The H–C midpoint density in HCS⁺ from density matrices under an energy cap

HCS⁺ is linear, in the order H–C–S along z. It has C–H = 1.10 Å and C–S = 1.48 Å. Ĥ is the Coulomb Hamiltonian of 10 electrons (12 more are frozen) in 9 orbitals: 5σ² 6σ² 7σ² 2π⁴ of Hartree–Fock (RHF) in cc-pVDZ, and the 4 virtual combinations closest to the STO-3G space. Its rounded integrals define a finite-basis problem, not the continuum one. Energies are in mEh, with totals counted from E(RHF) = −435.633 Eh. The Fock levels are 5σ −1418 (53% on S), 6σ −1083 (52% on C), 7σ −897 (71% on S), 2π −757 (61% on S), 3π −140 (61% on C), 8σ 132 (39% on C) and 9σ 493 (42% on C). Percentages are uncertified weights of orbitals on atoms and, below, of vectors in excitations i → a of the RHF determinant (only the largest are listed).

ψ is the lowest of 1436 ¹A₁ states (in C₂v), and A is the H–C midpoint density, the density of all electrons halfway between those nuclei (in a₀⁻³). Operators are projected on these states. Enclose ⟨A⟩ in ψ by semidefinite programs over the 570 elements of the one- and two-electron density matrices, given the electron number N, the spin S and an upper bound U on the energy. Bounds are rounded outwards. Widths are taken from the printed bounds; other table entries, intermediate steps and diagnostics use unrounded values.

The one-electron matrix of A has the rounded eigenvalues 0 (×8), 0.2369, and the frozen electrons add 0.0013. Filling the unrounded ones from either end with 5 pairs gives A₋ = 0.001 ≤ A ≤ A₊ = 0.476. Shell by shell, RHF gives 0.0013 (frozen electrons) + 2×0.0041 (5σ) + 2×0.1227 (6σ) + 2×0.0303 (7σ) ≈ 0.316. Every state has ⟨O†O⟩ ≥ 0 for O ~ aa (D), a†a† (Q) and a†a (G), and ⟨O†O + OO†⟩ ≥ 0 for aaa (T1) and a†aa (T2). For O ~ a†a that keep its spin and spatial symmetry, the eigenstate ψ also obeys 12 Brillouin equations ⟨[Ĥ, O]⟩ = 0 (B) and, being the lowest, stability, ⟨[O†, [Ĥ, O]]⟩ ≥ 0 (St). So ⟨A⟩ lies between the extremes of A over all density matrices that pass these tests and have ⟨Ĥ⟩ ≤ U; no gap is needed. With U = −129.73, from full CI, verified dual solutions give these intervals, whose widths are in units of 0.00712, the distance from RHF's 0.31563 to the uncertified true 0.30851:
conditions | largest block | seconds | energy ≥ | ⟨A⟩ | width
D and occupations ≤ 2 | 21 | 0.27 | −4924 | [0.001, 0.476] | 67
DQ | 21 | 0.43 | −874 | [0.050, 0.465] | 58
DQG | 33 | 0.85 | −152 | [0.264, 0.348] | 12
DQG + B | 33 | 0.79 | −152 | [0.293, 0.316] | 3.2
DQG + T1 + T2 | 245 | 24 | −130.8 | [0.298, 0.318] | 2.8
DQG + T1 + T2 + B | 245 | 21 | −130.8 | [0.3061, 0.3104] | 0.60

B removes 73% of the DQG width. It cannot raise the energy bound, since the relaxed set is closed under orbital rotations. T1 and T2 take the distance from that bound to U from 22.27 to 1.07, for which a square-root law predicts a width of 0.084×√(1.07/22.27) ≈ 0.018; it is 0.02. Keeping occupations between 0 and 2, DQG + B gives [0.287, 0.316] without D, [0.278, 0.320] without Q and [0.095, 0.407] without G.

On states of this N and S, with the squares O†O sorted by O's spin, the DQG certificates read, with rounded multipliers, A − 0.264 ⪰ 0.00102(U − Ĥ) + squares, whose mean in ψ includes 51% from singlet G, 20% from triplet G and 14% from singlet Q; and 0.348 − A ⪰ 0.000913(U − Ĥ) + squares, whose mean in ψ includes 57% from singlet G, 24% from triplet G and 11% from singlet Q. DQG's extreme one-electron density matrices (uncertified) differ most in:
element | of A | at the minimum | in ψ | at the maximum
6σ–9σ | 0.0966 | −0.172 | −0.016 | 0.133
7σ–9σ | 0.048 | −0.105 | −0.017 | 0.061
2π–3π | 0 | 0.058 | 0.033 | 0.005
5σ–9σ | 0.0176 | −0.015 | 0.010 | 0.036
The minimum has |⟨[Ĥ, O]⟩| = 390 for the rotation of 6σ into 9σ, and a violated doublet T2 condition, led by a†(6σ) a(6σ) a(3π). The maximum has |⟨[Ĥ, O]⟩| = 390 for the rotation of 6σ into 9σ, and a violated doublet T2 condition, led by a†(2π) a(2π) a(3π).

Looser caps give these intervals, beside the extremes over genuine states under the same cap:
cap U | all ¹A₁ states (uncertified) | DQG | DQG + B | DQG + B + St
none | – | [0.001, 0.476] | [0.001, 0.476] | [0.008, 0.476]
0 (RHF) | [0.200, 0.402] | [0.190, 0.407] | [0.245, 0.333] | [0.245, 0.332]
−118.3 (CISD) | [0.277, 0.339] | [0.253, 0.357] | [0.288, 0.318] | [0.288, 0.318]
−129.73 (full CI) | [0.3077, 0.3093] | [0.264, 0.348] | [0.293, 0.316] | [0.293, 0.316]

Under the RHF and CISD caps, DQG + B gives a narrower interval than perfect knowledge of which density matrices belong to states would. The RHF value, 0.31563, is first excluded by DQG + T1 + T2 + B, and that proves that correlation in this space lowers ⟨A⟩ by 0.0052 to 0.0096 a₀⁻³.